Closed-form bounds for a benzenoid C₃₄H₂₀ hydrocarbon of eight rings in the Hubbard model

The molecule is C₃₄H₂₀, with the SMILES c1ccc2cc3c(ccc4ccc5ccc6cc7ccc8ccccc8c7cc6c5c43)cc2c1. Its 34 carbons, numbered in that order, have one π orbital each, and the 41 bonds are 1–2–…–31, 32–33–34, 1–34, 4–33, 6–31, 7–32, 10–31, 13–30, 16–29, 18–27 and 21–26. The Hamiltonian is H = −t Σ hᵢⱼ + U Σ nᵢ↑nᵢ↓, where hᵢⱼ = Σσ (c†ᵢσ cⱼσ + h.c.) hops along a bond. Here t = 1 and U = 4, so energies are in units of t.

We bracket E₀, the lowest energy of this finite lattice model with 34 π electrons, from the bond graph and its spectrum. Working figures are rounded, while bounds come from interval arithmetic.

Bounds are rounded outwards (lower ones down, upper ones up), and working figures to the nearest. Gaps and percentages come from the printed bounds.

The graph is bipartite, with the 17 atoms 1, 3, 5, 7, 9, 11, 13, 15, 17, 19, 21, 23, 25, 27, 29, 31 and 33 on one sublattice and 17 on the other, so by Lieb's theorem the ground state has spin 0. Its adjacency matrix A has no zero eigenvalues, and the eigenvalues are ±x, where y = x² solves y¹⁷ − 41y¹⁶ + 758y¹⁵ − … − 1849 = 0. So x = 2.5869, 2.4429, 2.2818, 2.0639, 1.8430, 1.6352, 1.5210, 1.4601, 1.3715, 1.2789, 1.1396, 1.0895, 0.9496, 0.7718, 0.6675, 0.4955 and 0.4090. Dropping the repulsion gives E₀ ≥ −2Σx ≥ −48.016.

At half filling the repulsion equals 2Σ(nᵢ − 1)². Give each atom all of its repulsion and half of each hop. Its d neighbours act as one orbital with hopping √d/2, so that star's lowest energy is 1 − √(1 + d). With 20 of degree 2 and 14 of degree 3, E₀ ≥ −20×0.7321 − 14×1.0000 = −28.6420.

Langer and Mattis's bound splits H − 34 by spin, into two copies of Tσ + Σsᵢ(nᵢσ − ½), where Tσ is one spin's hopping and sᵢ = 2nᵢ,−σ − 1 = ±1 is conserved. With s the diagonal matrix of those signs, each is at least −½tr√(A² + 1 − (As + sA)). Changing sign on one sublattice reverses only the last term, so by concavity it can be dropped:
E₀ ≥ 34 − tr√(A² + 1) ≈ 34 − 2(2.7735 + 2.6397 + 2.4913 + 2.2934 + 2.0968 + 1.9167 + 1.8203 + 1.7697 + 1.6974 + 1.6234 + 1.5161 + 1.4789 + 1.3790 + 1.2632 + 1.2023 + 1.1160 + 1.0804) = −26.3162, and the certified bound is E₀ ≥ −26.317.

Counting closed walks avoids the eigenvalues. From tr A² = 82, Jensen's inequality gives E₀ ≥ 34 − 34√(41/17 + 1) ≥ −28.802. The graph has 41 bonds, 62 two-bond paths, 94 three-bond paths, 14 three-armed stars and eight 6-cycles, so tr A⁴ = 2×41 + 4×62 = 330 and tr A⁶ = 2×41 + 12×62 + 6×94 + 12×14 + 12×8 = 1654. The Gauss rule with these moments of y = x² has nodes at the roots of 562y² − 3647y + 3341, 1.104 and 5.385, with weights 23.614 and 10.386. It can only overestimate √(y + 1), whose fourth derivative is negative, so E₀ ≥ −26.497, which recovers 93% of the 2.485 that Jensen lost.

For upper bounds, let the two spins fill the negative levels of −A with opposite staggered potentials ±Δ. At Δ = 1.5, with ω = √(x² + Δ²), each eigenvalue ±x contributes −x²/ω to the hopping energy and Δ/ω to the total staggered moment.

x | eigenvalues | ω | x²/ω | Δ/ω
2.5869 | 2 | 2.9903 | 2.2379 | 0.5016
2.4429 | 2 | 2.8667 | 2.0818 | 0.5232
2.2818 | 2 | 2.7307 | 1.9067 | 0.5493
2.0639 | 2 | 2.5514 | 1.6695 | 0.5879
1.8430 | 2 | 2.3763 | 1.4294 | 0.6312
1.6352 | 2 | 2.2190 | 1.2050 | 0.6760
1.5210 | 2 | 2.1362 | 1.0830 | 0.7022
1.4601 | 2 | 2.0933 | 1.0184 | 0.7166
1.3715 | 2 | 2.0325 | 0.9255 | 0.7380
1.2789 | 2 | 1.9712 | 0.8297 | 0.7610
1.1396 | 2 | 1.8838 | 0.6894 | 0.7963
1.0895 | 2 | 1.8539 | 0.6403 | 0.8091
0.9496 | 2 | 1.7753 | 0.5079 | 0.8449
0.7718 | 2 | 1.6869 | 0.3531 | 0.8892
0.6675 | 2 | 1.6418 | 0.2714 | 0.9136
0.4955 | 2 | 1.5797 | 0.1554 | 0.9495
0.4090 | 2 | 1.5548 | 0.1076 | 0.9648

The hopping energy is −34.2240, and the moment per atom is m = 0.73849. Each atom's double occupancy is (1 − mᵢ²)/4, and uneven moments only lower the total, so this spin-density wave's repulsion is at most 34(1 − m²) ≈ 15.4575, and E₀ ≤ −18.766. A self-consistent unrestricted determinant reaches −18.825, with |n↑ − n↓| = 0.78 (32), 0.77 (3, 5, 8, 9, 11, 12, 14, 15, 17, 19, 20, 22, 28, 34), 0.76 (1, 2, 23, 24, 25), 0.68 (6, 26, 27, 29, 30, 31) and 0.67 (4, 7, 10, 13, 16, 18, 21, 33) on the atoms in brackets.

A product of singlets puts the six-electron ground state on the hexagons {1, 2, 3, 4, 33, 34}, {10, 11, 12, 13, 30, 31}, {16, 17, 18, 27, 28, 29} and {21, 22, 23, 24, 25, 26} (at most −3.6687 each) and the two-electron one on 5–6, 7–32, 8–9, 14–15 and 19–20 (2 − √8 = −0.8284 each). The other 12 bonds average to zero, so E₀ ≤ −18.816.

With the unrestricted determinant, −26.317 ≤ E₀ ≤ −18.825, a gap of 40% of that state's binding energy from separate atoms. The ground state is also a trial state at any other U′, with energy E₀ + (U′ − 4)D, where D = Σ⟨nᵢ↑nᵢ↓⟩. Langer and Mattis's bound is −44.011 at U′ = 0.5 and −12.028 at U′ = 12.5, so (−12.028 + 18.825)/8.5 ≤ D ≤ (−18.825 + 44.011)/3.5. The mean double occupancy D/34 therefore lies between 0.023 and 0.212.